Ground state of a quantum graph with one independent loop and three Dirichlet ends

The wires are AB, AD, BC, EF, EG, GI, CO of length 1; AC, BE, GH, FO, FO of length 3. On each, the Hamiltonian is −d²/dx². At an end marked O, ψ = 0. At the vertices A to I, ψ is continuous and its outgoing slopes add up to zero. Bound the lowest level λ₁.

Bounds are rounded outwards (lower ones down, upper ones up), and the tabulated energies are rounded up. Gaps come from the printed bounds.

The total length is 22, and cutting AD, EG, GH or GI would isolate a part from O, so rearrangement onto an interval with one free end gives λ₁ ≥ π²/1936 ≥ 0.00509.

The torsion function w solves −w″ = 1. Its vertex values, named after the vertices, obey Σ(own − neighbour's)/ℓ = Σℓ/2, summed over a vertex's wires, of lengths ℓ:

14A − 6B − 2C − 6D = 15
−6A + 14B − 6C − 2E = 15
−2A − 6B + 14C = 15
−2A + 2D = 1
−2B + 14E − 6F − 6G = 15
−6E + 10F = 21
−6E + 14G − 2H − 6I = 15
−2G + 2H = 9
−2G + 2I = 1

So (A, B, C, D, E, F, G, H, I) = (31, 29, 19, 32, 38, 27, 47, 56, 48)/2.

wire | ℓ | w, with x from the first end | maximum | ∫w | ∫w²
AB | 1 | 31/2 − x/2 − x²/2 | 31/2 at A | 181/12 | 227.6
AC | 3 | 31/2 − x/2 − x²/2 | 31/2 at A | 159/4 | 536.0
AD | 1 | 31/2 + x − x²/2 | 16 at D | 95/6 | 250.7
BC | 1 | 29/2 − 9x/2 − x²/2 | 29/2 at B | 145/12 | 148.1
BE | 3 | 29/2 + 3x − x²/2 | 19 at E | 105/2 | 924.2
EF | 1 | 19 − 5x − x²/2 | 19 at E | 49/3 | 269.3
EG | 1 | 19 + 5x − x²/2 | 47/2 at G | 64/3 | 456.8
GH | 3 | 47/2 + 3x − x²/2 | 28 at H | 159/2 | 2112.2
GI | 1 | 47/2 + x − x²/2 | 24 at I | 143/6 | 568.1
CO | 1 | 19/2 − 9x − x²/2 | 19/2 at C | 29/6 | 30.9
FO | 3 | 27/2 − 3x − x²/2 | 27/2 at F | 45/2 | 214.7
FO | 3 | 27/2 − 3x − x²/2 | 27/2 at F | 45/2 | 214.7

For a positive function, the least value of −w″/w is a lower bound (Barta), so λ₁ ≥ 1/max w ≥ 0.03571. As a trial state, w gives λ₁ ≤ ∫w/∫w² ≈ 326.1/5953, at most 0.05478.

A bound on λ₂ comes from the trace of the Green function. Between vertices it is the inverse R of the conductance matrix, and 73R has the lower triangle

A: 135
B: 88 99
C: 57 55 63
D: 135 88 57 208
E: 40 45 25 40 120
F: 24 27 15 24 72 87
G: 40 45 25 40 120 72 193
H: 40 45 25 40 120 72 193 412
I: 40 45 25 40 120 72 193 193 266

Setting ψ = 0 at all vertices lowers no level, and reduces Σ1/λₙ by T = Σℓ(Rᵤᵤ + Rᵤᵥ + Rᵥᵥ)/3 = (322 + 765 + 478 + 217 + 792 + 279 + 433 + 2394 + 652 + 63 + 261 + 261)/219 = 6917/219. It leaves the lowest levels π²/9 and π²/9. So 1/λ₁ ≤ T + 9/π², or λ₁ ≥ 0.03077, and 1/λ₂ ≤ T + 18/π² − 1/0.05478, or λ₂ ≥ 0.0659.

With more digits, the energy of w is 326.083/5953.06 ≈ 0.054776, and its variance is 22/5953.06 − 0.054776² ≈ 0.0006952. Temple's bound is 0.054776 − 0.0006952/(0.0659 − 0.054776), which leaves nothing. Each further step solves −v″ = w and replaces w by v. The table gives its energy and variance, and Temple's bound both with λ₂ ≥ 0.0659 and with λ₂ ≥ 0.133, which an exact count of levels proves.

step | upper | variance | lower, with 0.0659 | with 0.133 | smaller gap/upper | time so far
1 | 0.054776 | 0.0006952 | no bound | 0.04588 | 16% | <1 ms
2 | 0.05233 | 2.94×10⁻⁵ | 0.05016 | 0.05196 | 0.71% | 2 ms
3 | 0.0520538 | 3.87×10⁻⁶ | 0.051774 | 0.052005 | 0.094% | 3 ms
4 | 0.0520142 | 5.75×10⁻⁷ | 0.0519727 | 0.0520070 | 0.014% | 5 ms